Relaxation rate of a birth–death process with stimulated and spontaneous emission

A count n = 0, 1, 2, … rises by one at rate b(n) = 0.5n(n − 1) + 3(n + 1) (pairwise autocatalysis + stimulated and spontaneous emission) and falls by one at rate d(n) = 0.2n(n − 1)(n − 2) + 0.2n(n + 5) (three-body loss + recombination with an excess partner). Bound the generator's gap Δ, with no cut-off on n.

Bounds are rounded outwards (lower ones down, upper ones up), and the constant B in Hardy's inequality is rounded up. Percentages come from the printed bounds.

For any observable f, the differences f(n+1) − f(n) decay under a tridiagonal matrix whose row n is −d(n), a(n) = b(n) + d(n+1), −b(n+1). Constants drop out, so its lowest level is Δ. A positive trial vector with successive ratios v(n) gives Chen's Barta-type bound Δ ≥ inf κ(n), κ = a(n) − d(n)/v(n−1) − b(n+1)v(n).
With v = 1, κ = 0.6n² − 1.2n − 1.8, and runs −1.8, −2.4, −1.8, 0, 3, 7.2, …. Its least value is at n = 1, and gives no bound.

From π(n+1)/π(n) = b(n)/d(n+1), the equilibrium π runs 0.018, 0.044, 0.094, 0.157, 0.197, 0.188, 0.141, 0.087, 0.044, 0.019, 0.0073, 0.0025, …, with median 4. Hardy's inequality gives Δ ≥ 1/(4B), where B is the largest product of a tail's probability and the resistance Σ1/(πb) between it and the median. From the unrounded π, the largest on each side are 0.01762 × 24.18 for n ≤ 0 and 0.3021 × 0.4323 for n ≥ 6. So Δ ≥ 1/(4 × 0.427) ≥ 0.585.

To force κ ≥ x, take p(n) = b(n+1)v(n) from the pivots p(n) = a(n) − x − b(n)d(n)/p(n−1):
n | b | d | a | p at x = 2.03, rounded down | at 2.04, up
0 | 3 | 0 | 4.2 | 2.17 | 2.16
1 | 6 | 1.2 | 8.8 | 3.45 | 3.43
2 | 10 | 2.8 | 16 | 5.85 | 5.8
3 | 15 | 6 | 27 | 9.58 | 9.45
4 | 21 | 12 | 43 | 14.6 | 14.3
5 | 28 | 22 | 65.2 | 20.9 | 20.1
6 | 36 | 37.2 | 94.8 | 28.6 | 26.2
7 | 45 | 58.8 | 133 | 38.4 | 30
8 | 55 | 88 | 181 | 52.9 | 17.7
9 | 66 | 126 | 240 | 80.7 | −231
10 | 78 | 174 | 311.2 | – | –
As p(9) ≥ b(10), continue with v = 1. Then κ(10 + j) − 2.03 ≥ 0.6j² + 10.8j + 44.17 ≥ 0, so Δ ≥ 2.03. The pivot −231 shows that a finite block has a level at or below 2.04, so Δ ≤ 2.04.

The same two tests, with x optimized:
pivots kept | tail v | Δ ≥ | Δ ≤ | width over the best upper bound | seconds
2 | 1 | none | 2.97 | – | 0.04
4 | 1 | none | 2.28 | – | 0.04
6 | 1 | 1.72 | 2.099 | 19% | 0.04
8 | 1 | 2.017 | 2.047 | 1.5% | 0.04
10 | 1 | 2.0335 | 2.0361 | 0.13% | 0.03
12 | 1 | 2.03453 | 2.03471 | 0.0088% | 0.04
14 | 1 | 2.03458 | 2.03460 | <0.001% | 0.04

So 2.03458 ≤ Δ ≤ 2.03460, a width of under 0.001% of the upper bound. Hardy reaches 29% of that bound. The test function n has ⟨b⟩/Var n ≈ 26.6/4.11, about 3.18 times that bound (uncertified).